Which solvable potential comes closest to the arctan-regularized Coulomb potential?

In the continuum in three dimensions, H = −½∇² + V(r) in atomic units, with V(r) = −arctan(4r)/r. With n radial nodes, bound the levels (n = 0, ℓ = 3), (n = 1, ℓ = 2), (n = 0, ℓ = 4) and (n = 0, ℓ = 6) by pointwise comparison with solvable potentials. Errors, in brackets, are relative to the binding energy.

Bounds are rounded outwards (lower ones down, upper ones up). Errors and the gap come from the printed numbers.

Let U be V plus the centrifugal term. If U − W ≥ c everywhere, min–max puts each level above c plus W's level, and U − W ≤ c puts it below. Each c is proved in interval arithmetic, for rounded parameters. Only some of the forms tried are listed. On each side the last is the best, leaving aside any that barely improves on a simpler one or whose fitted range far exceeds the state's radius. Errors are measured from the middle of the node count's interval.

For n = 0, ℓ = 3, U = −arctan(4r)/r + 6/r², and a validated node count gives −0.0744517 < E < −0.0744516.
- The Coulomb form, W = ½[s(s − 1)/r² − b/r], has the level ½[−b²/(2n + 2s)²]. With s = 4 and b = 3.05: W = 6/r² − 1.525/r and U − W ≥ −0.002098, tightest at r ≈ 11. Adding ½[−(3.05/8)²] ≈ −0.072676 gives E ≥ −0.07478 (0.44%).
- From below, the search found no gain from moving s away from 4 in the Coulomb form.
- The oscillator form, W = ½[s(s − 1)/r² + b²r²], has the level ½[b(4n + 2s + 1)]. With s = 4 and b = 0.0257: W = 6/r² + 0.000330245r² and U − W ≤ −0.1751, tightest at r ≈ 13. Adding ½[0.0257·9] ≈ 0.11565 gives E ≤ −0.0594 (20%).
- Kratzer, with s = 4.07 and b = 3.14: W = 6.24745/r² − 1.57/r and U − W ≤ 0, tightest at r = ∞. Adding ½[−(3.14/8.14)²] ≈ −0.0744013 gives E ≤ −0.074401 (0.068%).
- From above, the search found no gain from moving s away from 4 in the oscillator form.
The gap is 0.51%. This is how far the two best curves lie from U:
r | 5.2 | 7.9 | 11 | 16 | 21
probability inside r | 2% | 15% | 46% | 86% | 98%
Coulomb, below | 0.002529 | 0.000305 | 5×10⁻⁷ | 0.000212 | 0.000484
Kratzer, above | 0.000066 | 0.000061 | 0.000052 | 0.000040 | 0.000032

For n = 1, ℓ = 2, U = −arctan(4r)/r + 3/r², and a validated node count gives −0.073466 < E < −0.073465.
- Coulomb, with s = 3 and b = 3.05: W = 3/r² − 1.525/r and U − W ≥ −0.0021, tightest at r ≈ 11. Adding ½[−(3.05/8)²] ≈ −0.07268 gives E ≥ −0.0748 (1.8%).
- Oscillator, with s = 3 and b = 0.0144: W = 3/r² + 0.00010368r² and U − W ≤ −0.11932, tightest at r ≈ 19. Adding ½[0.0144·11] ≈ 0.07920 gives E ≤ −0.0401 (45%).
- Kratzer, with s = 3.1 and b = 3.14: W = 3.255/r² − 1.57/r and U − W ≤ 0, tightest at r = ∞. Adding ½[−(3.14/8.2)²] ≈ −0.073316 gives E ≤ −0.07331 (0.21%).

For n = 0, ℓ = 4, U = −arctan(4r)/r + 10/r², and a validated node count gives −0.0482761 < E < −0.0482760.
- Coulomb, with s = 5 and b = 3.08: W = 10/r² − 1.54/r and U − W ≥ −0.000949, tightest at r ≈ 16. Adding ½[−(3.08/10)²] ≈ −0.047432 gives E ≥ −0.04839 (0.24%).
- Oscillator, with s = 5 and b = 0.0145: W = 10/r² + 0.000105125r² and U − W ≤ −0.11986, tightest at r ≈ 19. Adding ½[0.0145·11] ≈ 0.07975 gives E ≤ −0.0401 (17%).
- Kratzer, with s = 5.06 and b = 3.15: W = 10.2718/r² − 1.575/r and U − W ≤ 0.0002023, tightest at r ≈ 10. Adding ½[−(3.15/10.12)²] ≈ −0.0484429 gives E ≤ −0.048240 (0.075%).

For n = 0, ℓ = 6, U = −arctan(4r)/r + 21/r², and a validated node count gives −0.0249040 < E < −0.0249039.
- Coulomb, with s = 7 and b = 3.11: W = 21/r² − 1.555/r and U − W ≥ −0.0002496, tightest at r ≈ 32. Adding ½[−(3.11/14)²] ≈ −0.0246737 gives E ≥ −0.024924 (0.081%).
- Oscillator, with s = 7 and b = 0.0056: W = 21/r² + 0.00001568r² and U − W ≤ −0.06373, tightest at r ≈ 37. Adding ½[0.0056·15] ≈ 0.04200 gives E ≤ −0.0217 (13%).
- Kratzer, with s = 7.04 and b = 3.14: W = 21.2608/r² − 1.57/r and U − W ≤ 0, tightest at r = ∞. Adding ½[−(3.14/14.08)²] ≈ −0.0248670 gives E ≤ −0.024867 (0.15%).

By these comparisons, the step from (n = 0, ℓ = 3) up to (n = 1, ℓ = 2) is between −0.0004 and 0.0015, which leaves their order open.